Eight pairs in 24 random-matrix levels, with constant pairing

A grain has 24 twofold levels at ε₁, …, ε₂₄ = 0, 1.4, 1.5, 2.2, 3.5, 4.4, 5, 5.9, 6.7, 9.3, 9.6, 11.3, 12.8, 13.1, 13.3, 15.5, 15.8, 17.7, 17.8, 19.4, 20, 21, 21.4, 23. With b_i† creating a pair in level i and n_i = b_i†b_i = 0 or 1, H = Σ 2ε_i n_i − Σ G_ij b_i†b_j, where G_ij = 0.8 for all i and j. Bound the lowest energy E of 16 electrons that are all paired (735,471 states).

Bounds are rounded outwards (lower ones down, upper ones up). Gaps come from the printed numbers.

The best single filling of eight levels gives E ≤ 47.8 − 6.4 = 41.4. Second-order perturbation theory lowers that by 0.8²/1.6 + 0.8²/3.4 + 0.8²/4.6 + 0.8²/6.4 + … (128 terms) ≈ 4.552, to 36.848, which the bounds below show to be over E. ⟨H⟩ is linear in the positive matrix P_ij = ⟨b_i†b_j⟩ of trace 8, and a single pair's energies are ≥ −5.67, 0.88, 2.89, 3.90, …, so E ≥ 8·(−5.67) = −45.36. Yang's cap of 8·17/24 = 17/3 on P's eigenvalues gives E ≥ (17/3)·(−5.67) + (7/3)·0.88 ≥ −30.08.

Projected BCS gives E ≤ 19.291, a gain of 22.109 on the single filling, and gaps are shares of that. Minimizing ⟨H⟩ under more and more conditions that every state obeys (⪰ 0 marks a Gram matrix) gives lower bounds:
(1) P ⪰ 0, ⟨n_i⟩ ≤ 1 and Σ⟨n_i⟩ = 8 (300 moments, 0.1 s): E ≥ −41.271, gap 274%. This optimum has |P(1,2)| = 1.00, above √((1 − ⟨n₁⟩)(1 − ⟨n₂⟩)) = √((1 − 1.00)(1 − 1.00)), which (2) forbids.
(2) Holes, ⟨b_i b_j†⟩ ⪰ 0 (300 moments, 0.1 s): E ≥ −15.578, gap 158%.
(3) Positive density matrices for all 276 sets of two levels (576 moments, 0.7 s): E ≥ −15.578, no gain to these digits.
(4) ⟨n_i n_j⟩ ⪰ 0 and Σ_j ⟨n_i n_j⟩ = 8⟨n_i⟩ (576 moments, 0.8 s): E ≥ 18.464, gap 3.7%.
(5) The 48 matrices ⟨m b_i†b_j + (1 − m) b_j b_i†⟩ ⪰ 0, with m = n_k or 1 − n_k and i, j ≠ k (576 moments, 2 s): E ≥ 18.464, no gain to these digits.
At (5), dropping (2) gives 18.448, (3) gives −13.192 and (4) gives 4.788.

Some of the moments at some of these optima (uncertified), beside the trial states':
optimum | (1) | (2) | (4) | projected BCS
⟨n₁⟩ | 1.00 | 0.50 | 0.85 | 0.85
⟨n₅⟩ | 0.85 | 0.50 | 0.72 | 0.71
⟨n₆⟩ | 0.61 | 0.50 | 0.67 | 0.66
⟨n₇⟩ | 0.51 | 0.50 | 0.62 | 0.61
⟨n₈⟩ | 0.40 | 0.50 | 0.54 | 0.55
⟨n₉⟩ | 0.32 | 0.50 | 0.47 | 0.48
⟨n₁₀⟩ | 0.19 | 0.50 | 0.28 | 0.29
⟨n₁₁⟩ | 0.18 | 0.50 | 0.26 | 0.28
⟨n₁₂⟩ | 0.13 | 0.46 | 0.19 | 0.20
⟨n₂₄⟩ | 0.04 | 0.07 | 0.04 | 0.04
P(8,1) | 0.63 | 0.50 | 0.17 | 0.19
P(8,7) | 0.45 | 0.50 | 0.28 | 0.26
P(8,9) | 0.36 | 0.50 | 0.32 | 0.27
P(8,10) | 0.27 | 0.50 | 0.25 | 0.25
P(8,24) | 0.12 | 0.19 | 0.10 | 0.10
P's top eigenvalue | 8.00 | 8.00 | 3.76 | 3.78

So E is 18.464 to 19.291, with the lower bound from step (4), whose own certificate isn't printed. Other sectors are bounded by separate runs of step (5) and of the trial states. With levels 8 and 9 blocked by single electrons (energy 5.9 + 6.7) and seven pairs in the rest, the total is 31.295 to 32.287. Breaking that pair changes the energy by 12.004 to 13.823, against 0.8 without interaction. With levels 7 and 9 blocked by single electrons (energy 5 + 6.7) and seven pairs in the rest, the total is 31.570 to 32.546. Breaking that pair changes the energy by 12.279 to 14.082, against 1.7 without interaction.